Two-sided bounds on the ionization energies of propargyl alcohol

Propargyl alcohol, C₃H₄O, has the SMILES C#CCO, whose order numbers its heavy atoms. The conformer taken has these (x, y, z) in Å: C1 (−0.06, 0.30, −1.86), C2 (−0.10, −0.06, −0.71), C3 (−0.09, −0.48, 0.70), O4 (−0.09, 0.61, 1.61), H on C1 (−0.05, 0.63, −2.88), H on C3 (−1.00, −1.05, 0.92), H on C3 (0.76, −1.15, 0.87), H on O4 (0.64, 1.20, 1.36). Ĥ is the Coulomb Hamiltonian of 8 electrons (22 more are frozen) in 8 orbitals: 12a² 13a² 14a² 15a² of Hartree–Fock (RHF) in cc-pVDZ, and the span of their 4 most occupied MP2 natural virtuals. Its rounded integrals define a finite-basis problem, not the continuum one. Energies are in eV, with totals counted from E(RHF) = −190.726 Eh. The Fock levels are 12a −14.56 (54% on O4), 13a −12.89 (75% on O4), 14a −10.90 (48% on C1), 15a −10.66 (49% on C1), 16a 8.76 (50% on C1), 17a 9.12 (50% on C2), 18a 23.98 and 19a 28.38. Percentages are uncertified weights of orbitals on atoms and, below, of vectors in excitations i → a of the RHF determinant (only the largest are listed).

ψ is the lowest of 1764 ¹A states (in C₁). Bound the vertical ionization energies I₁ ≤ I₂ ≤ …, counted within each symmetry, to ²A states of C₃H₄O⁺ in the same orbitals, with trial spaces of up to n + 1 holes and n particles (1h, 2h1p, …) and sharp floors under higher levels. Bounds are rounded outwards. Widths are taken from the printed bounds; other table entries, intermediate steps and diagnostics use unrounded values.

As exceptions, the intervals for I + ε and comparisons between bounds come from the printed numbers. In the tables, the Ritz value θ₁ is an upper bound, and so is rounded up.

A converged Temple bound fixes ψ's energy at −2.2211. Counted from there, Ritz values θ_j are upper bounds on I_j. Let W be the Gram matrix of their residuals, with W₁₁ = σ₁². Let β_m be level m + 1, rounded down after an untimed diagonalization and proved by a Cholesky factorization, so that I_(m+1) ≥ β_m. If θ_m < β_m, the eigenvalues of the m×m matrix θ_j δ_jk − W_jk/√((β_m − θ_j)(β_m − θ_k)) are lower bounds on I₁ to I_m (Lehmann; Temple for m = 1).

²A has 2352 states, beginning with 90% 15a hole, 91% 14a hole, 84% 13a hole and 91% 12a hole, and β₁ = 11.37, β₂ = 12.13 and β₃ = 13.99. The bare 15a hole has θ = 10.660 + 2.221, and 7.7% of its variance is from 2h1p terms; its largest part is 20% 12a 13a 15a → 18a 19a. At 4h3p, θ₁ = 11.084, θ₂ = 11.405, W₁₁ = 2.826, W₂₂ = 2.532 and |W₁₂| = 0.02684. Temple gives I₁ ≥ 11.084 − 2.826/(11.37 − 11.084) ≈ 1.2. For m = 2 the diagonal is 11.084 − 2.826/1.046 = 8.38 and 11.405 − 2.532/0.725 = 7.91, and the coupling 0.02684/√(1.046×0.725) = 0.0308, so I₁ ≥ 7.91 and I₂ ≥ 8.38.
space | size | ms | θ₁ | σ₁ | I₁ ≥ (m = 1) | I₁ ≥ (m = 2) | I₁ ≥ (m = 3) | I₂ without β₁ | I₃ without β₂
1h | 4 | 11 | 12.89 | 8.34 | – | – | – | ≤ 13.12 | ≤ 15.12
2h1p | 68 | 7 | 12.67 | 8.00 | – | – | −434 | [−43.28, 12.92] | [−35.68, 13.86]
3h2p | 412 | 16 | 11.11 | 2.04 | −4.75 | 6.18 | 5.85 | [9.95, 11.43] | [10.25, 12.31]
4h3p | 1176 | 220 | 11.09 | 1.68 | 1.21 | 7.91 | 10.07 | [10.41, 11.41] | [10.53, 12.20]
5h4p | 1940 | 680 | 11.050 | 0.258 | 10.842 | 10.986 | 11.024 | [11.358, 11.376] | [12.00, 12.15]
6h5p | 2284 | 1400 | 11.0487 | 0.131 | 10.9953 | 11.0328 | 11.0428 | [11.3702, 11.3754] | [12.126, 12.139]
At 4h3p, m = 3 is 9.7 times as tight as Temple.

The best bounds, including those from β, compare with Koopmans' theorem (ε is the Fock level, as rounded) as follows, for the distinct tabulated levels enclosed to within 2 eV:
state | largest part | I | width/I | Koopmans' −ε | I + ε
1 ²A | 90% 15a hole | [11.0428, 11.0487] | 0.053% | 10.66 | [0.3828, 0.3887]
2 ²A | 91% 14a hole | [11.3702, 11.3754] | 0.046% | 10.90 | [0.4702, 0.4754]
3 ²A | 84% 13a hole | [12.13, 12.139] | 0.074% | 12.89 | [−0.760, −0.751]